Bounds on the magnetization curve of the spin-1/2 Heisenberg antiferromagnet on the frustrated bilayer honeycomb lattice, J = (1, 1, 1)

Spins 1/2 sit on the infinite frustrated bilayer honeycomb lattice. Its 2D cell has four sites (A1 to A4), and A4(−1,0) is A4 shifted by (−1,0) cells. Each cell's 14 bonds form three symmetry classes:
class 1, J₁ = 1: A1–A4, A1–A4(−1,0), A1–A4(0,−1), A2–A3, A2–A3(1,0), A2–A3(0,1) (in a layer, making separate nets)
class 2, J₂ = 1: A1–A3, A2–A4 (rungs, making dimers)
class 3, J₃ = 1: A1–A2, A1–A2(−1,0), A1–A2(0,−1), A3–A4, A3–A4(−1,0), A3–A4(0,−1) (diagonals between the layers, making separate nets)
H = Σ J Sᵢ·Sⱼ − h Σ Sᶻᵢ counts each bond once, with ħ = 1. Bound the ground-state energy per site e at every h ≥ 0, and the field h* at which all spins become polarized.

Decimal bounds and ranges are rounded outwards (lower ends down, upper ends up). Gaps come from the rounded bounds.

Let c₁, c₂, c₃ be the mean of ⟨S·S⟩ over each class, and m that of ⟨Sᶻ⟩. Then e = (3/2)c₁ + (1/2)c₂ + (3/2)c₃ − hm. A piece with total spin T has Tᶻ ≤ T, so any rising line under its levels, plotted against T, is an operator inequality in Tᶻ. Averaged over the piece's symmetry copies, it holds for these means in any state. S₁, S₂, … are a piece's spins as listed, and a sum of spins shares its letter with its quantum number.

The bond A1–A4 has levels −3/4, 1/4 at T = 0, 1, so c₁ ≥ max[−3/4, 2m − 3/4].
The bond A1–A3 likewise gives c₂ ≥ max[−3/4, 2m − 3/4].
The bond A1–A2 likewise gives c₃ ≥ max[−3/4, 2m − 3/4].
(a) On the triangle {A1, A2, A3}, T = S₁+S₂+S₃ gives S₁·S₂ + S₁·S₃ + S₂·S₃ = (1/2)T(T+1) − 9/8. Its lowest level for each T is −3/4, 3/4 at T = 1/2, 3/2, and Tᶻ averages to 3m. So
  c₁ + c₂ + c₃ ≥ max[−3/4, (9/2)m − 3/2].
(b) On the six-arm star {A1, A2, A4, A2(−1,0), A2(0,−1), A4(−1,0), A4(0,−1)}, K = S₂+…+S₇ and T = S₁+K give S₁·K = (1/2)T(T+1) − (1/2)K(K+1) − 3/8. Its lowest level for each T is −1, −3/2, −2, 3/2 at T = 1/2, 3/2, 5/2, 7/2, and Tᶻ averages to 7m. So
  3c₁ + 3c₃ ≥ max[−2, (49/2)m − 43/4].
(c) On the 5-site piece {A1, A3, A2(−1,0), A2, A4}, K = S₄+S₅, L = S₃+K, M = S₂+L and T = S₁+M give S₁·M + 2S₂·L + 2S₄·S₅ = (1/2)T(T+1) + (1/2)M(M+1) − L(L+1) + K(K+1) − 21/8. Its lowest level for each T is −3, −3/2, 3 at T = 1/2, 3/2, 5/2, and Tᶻ averages to 5m. So
  5c₁ + 3c₂ + 4c₃ ≥ max[−3, (15/2)m − 15/4, (45/2)m − 33/4].

Minimizing e under these, with c₁ ≤ 1/4, c₂ ≤ 1/4, c₃ ≤ 1/4 and |m| ≤ 1/2, gives a broken line:
h | optimal c₁, c₂, c₃ | optimal m | e ≥
0 to 1/3 | −1/12, −1/12, −7/12 | 1/12 | −25/24 − (1/12)h
1/3 to 19/12 | −7/60, −13/180, −11/20 | 1/10 | −373/360 − (1/10)h
19/12 to 57/20 | −73/228, 1/4, −79/228 | 23/114 | −7/8 − (23/114)h
57/20 to 17/4 | −9/28, 1/4, −9/28 | 3/14 | −47/56 − (3/14)h
17/4 to 25/4 | −1/4, 1/8, −1/4 | 1/4 | −11/16 − (1/4)h
above 25/4 | 1/4, 1/4, 1/4 | 1/2 | 7/8 − (1/2)h
As e is concave in h, and its slope is at least −1/2, only the corners need proof, each by a positive combination of the inequalities. For example:
  h = 0: e = (1/2)(c₁ + c₂ + c₃) + (c₁ + c₃) ≥ −3/8 − 2/3 = −25/24
  h = 57/20: e = (2/5)(−c₂) + (3/10)(c₃ − 2m) + (3/20)(10c₁ + 6c₂ + 8c₃ − 15m) ≥ −1/10 − 9/40 − 9/8 = −29/20
  h = 25/4: e = (c₁ − 2m) + (c₃ − 2m) + (1/4)(2c₁ + 2c₂ + 2c₃ − 9m) ≥ −3/4 − 3/4 − 3/4 = −9/4

Trial states give upper bounds. In the cone state the spins have azimuth 0° at A1, 180° at A2, 0° at A3, 180° at A4 in every cell, and one polar angle θ. So e ≤ −(5/8) sin²θ + (7/8) cos²θ − (1/2)h cos θ, which is least at cos θ = (1/6)h, up to 1.
State 1 has A1 and A3 down and the rest up: c₁ = −1/4, c₂ = 1/4, c₃ = −1/4 and m = 0, so e ≤ −5/8.
State 2 has all spins up: c₁ = 1/4, c₂ = 1/4, c₃ = 1/4 and m = 1/2, so e ≤ 7/8 − (1/2)h.

The pieces are added one at a time below. Gaps are relative to 0.625, the size of the trial energy at h = 0. The last column is what the inequalities allow once e is at most the trial energy, before that is rounded.
h | e ≥ from bonds | with (a) | with (b) | with (c) | e ≤ | gap | m over its saturated value
0 | −2.625 | −1.375 | −1.042 | −1.042 | −0.625 (state 1) | 67% | ≤ 0.52
1 | −2.625 | −1.500 | −1.209 | −1.137 | −0.666 (cone) | 75% | ≤ 0.61
2 | −2.625 | −1.625 | −1.375 | −1.279 | −0.791 (cone) | 78% | ≤ 0.69
3 | −2.625 | −1.750 | −1.573 | −1.483 | −1.000 (cone) | 77% | ≤ 0.77
4 | −2.625 | −1.875 | −1.782 | −1.697 | −1.291 (cone) | 65% | 0.12 to 0.86
5 | −2.625 | −2.042 | −1.990 | −1.938 | −1.666 (cone) | 44% | 0.27 to 0.94
6 | −2.625 | −2.209 | −2.198 | −2.188 | −2.125 (state 2) | 10% | 0.42 to 1.00

Above h = 25/4 the lower bound equals the polarized state's energy, so h* ≤ 25/4. The cone is lower than that state up to h = 6. So 6.000 ≤ h* ≤ 6.250.